Replacing the long-range repulsion in an acyclic C₁₂H₁₄ non-Kekulé diradical by a short-range lower bound

The molecule is C₁₂H₁₄, with the SMILES [CH2]C(=C)C=CC=CC=C([CH2])C=C. Its 12 carbons, numbered in that order, have one π orbital each, and the 11 bonds are 1–2–3, 4–5–…–10, 11–12, 2–4 and 9–11. The Hamiltonian is H = −t Σ hᵢⱼ + U Σ nᵢ↑nᵢ↓ + Σ Vᵢⱼ(nᵢ − 1)(nⱼ − 1), where hᵢⱼ = Σσ (c†ᵢσ cⱼσ + h.c.) hops along a bond. Here t = 2.4 eV and U = 11.26 eV. The geometry is idealized as flat, with bonds of 1.4 Å and 120° angles; 3–2–4–5, 2–4–5–6, 4–5–6–7, 5–6–7–8, 6–7–8–9, 7–8–9–11 and 8–9–11–12 are trans. The last sum has each pair of atoms once. At r Å apart, Vᵢⱼ is Ohno's form U/√(1 + (Ur/14.4)²) rounded to 0.01 eV, which at the shortest distances gives 7.59 eV at 1.40 Å, 5.25 eV at 2.425 Å and 4.68 eV at 2.80 Å.

E₀ is the lowest energy of this finite Pariser–Parr–Pople model with 12 π electrons. How much of the repulsion can a short-range model keep, while staying below it as an operator?

Bounds are rounded outwards (lower ones down, upper ones up), and the uniform repulsion W is rounded down. Errors come from the printed numbers.

Up to one-body terms the repulsion is ½Σᵢⱼ Vᵢⱼnᵢnⱼ, with Vᵢᵢ = U. Some of its rows are:
atom 1: 11.26, 7.59, 5.25, 5.25, 4.68, 3.28, 2.77, 2.20, 1.92, 1.95, 1.63, 1.46
atom 2: 7.59, 11.26, 7.59, 7.59, 5.25, 3.67, 2.87, 2.31, 1.95, 1.92, 1.67, 1.47
atom 3: 5.25, 7.59, 11.26, 5.25, 3.67, 2.87, 2.31, 1.95, 1.67, 1.63, 1.47, 1.31
atom 4: 5.25, 7.59, 5.25, 11.26, 7.59, 5.25, 3.67, 2.87, 2.31, 2.20, 1.95, 1.67
atom 5: 4.68, 5.25, 3.67, 7.59, 11.26, 7.59, 5.25, 3.67, 2.87, 2.77, 2.31, 1.95
atom 6: 3.28, 3.67, 2.87, 5.25, 7.59, 11.26, 7.59, 5.25, 3.67, 3.28, 2.87, 2.31

Put xᵢ = nᵢ − 1, so that Σxᵢ = 0; all eigenvalues below are on such neutral vectors. If V − W is positive semidefinite on them, dropping ½x·(V − W)x can only lower the energy. This is Onsager's argument, and it leaves the repulsion W and a one-body potential. The simpler model's ground state, tried in the full H, also gives an upper bound. A uniform on-site W can be as large as V's least eigenvalue, 2.011 eV, whose charge pattern is (0.06, −0.13, 0.05, 0.10, −0.04, −0.07, 0.26, −0.41, 0.67, −0.30, −0.38, 0.18). With W = 2.01 eV, the dropped term's mean in H's numerical ground state is spread over V's eigenvectors as follows.

eigenvalue v | ⟨x²⟩ along it | ½(v − 2.01)⟨x²⟩
2.011 | 0.6687 | 0.0003
2.128 | 0.6268 | 0.037
2.530 | 0.5859 | 0.152
3.075 | 0.5306 | 0.283
3.951 | 0.4582 | 0.445
5.317 | 0.3826 | 0.633
6.006 | 0.2371 | 0.474
6.668 | 0.1918 | 0.447
8.786 | 0.1291 | 0.437
14.410 | 0.0759 | 0.471
25.801 | 0.0314 | 0.374

A small semidefinite program then chooses, for each of three ranges, a W that is positive semidefinite on neutral vectors and makes that mean nearly least, and V − W ⪰ 0 is checked exactly after rounding. The longest-ranged W is not shown. The table has each entry where some W isn't 0.

atom or pair | V | W on-site | W up to one bond
1 | 11.26 | 4.91 | 5.86
2 | 11.26 | 0.64 | 4.29
3 | 11.26 | 5.67 | 5.01
4 | 11.26 | 3.10 | 4.48
5 | 11.26 | 1.43 | 3.33
6 | 11.26 | 3.05 | 3.77
7 | 11.26 | 1.31 | 3.88
8 | 11.26 | 3.43 | 3.54
9 | 11.26 | −0.03 | 3.99
10 | 11.26 | 4.17 | 5.50
11 | 11.26 | 2.49 | 4.81
12 | 11.26 | 3.69 | 6.36
1–2 | 7.59 | 0 | 1.55
2–3 | 7.59 | 0 | 1.40
2–4 | 7.59 | 0 | 1.40
4–5 | 7.59 | 0 | 1.14
5–6 | 7.59 | 0 | 0.86
6–7 | 7.59 | 0 | 1.09
7–8 | 7.59 | 0 | 0.97
8–9 | 7.59 | 0 | 1.14
9–10 | 7.59 | 0 | 1.28
9–11 | 7.59 | 0 | 1.30
11–12 | 7.59 | 0 | 2.31

Each interacting model's energy is certified by Barta's inequality in Lieb's cone of spin-reflection-positive states, in about 17 s. The best determinant found, with Sᶻ = 1, gives −21.923 eV, which is 1.388 eV above the last row's upper bound. Errors are measured from that bound, as shares of this correlation energy.

W | largest eigenvalue of V − W | dropped term's mean in H's state | Σ⟨nᵢ↑nᵢ↓⟩ in the simpler model | E₀ ≥ | E₀ ≤ | lower bound's error
none (Hartree) | 25.80 | 7.689 | degenerate | −33.026 | – | 700%
uniform on-site | 23.79 | 3.753 | 2.39 | −27.809 | −22.294 | 324%
on-site | 23.18 | 2.740 | 2.23 | −26.559 | −22.600 | 234%
up to one bond | 18.53 | 1.444 | 2.12 | −24.942 | −23.070 | 118%
up to two bonds | 13.17 | 0.590 | 2.03 | −23.953 | −23.248 | 46%
all of V | 0.00 | 0.000 | 1.96 | −23.312 | −23.311 | –

Cutting V off in the fluctuations x, while keeping the one-body potential, isn't safe. Taking U alone or U and the bonds' Vᵢⱼ as W leaves least eigenvalues of −9.25 and −10.18 eV in V − W, and gives energies of about −13.399 and −25.488 eV, the first of which is above E₀.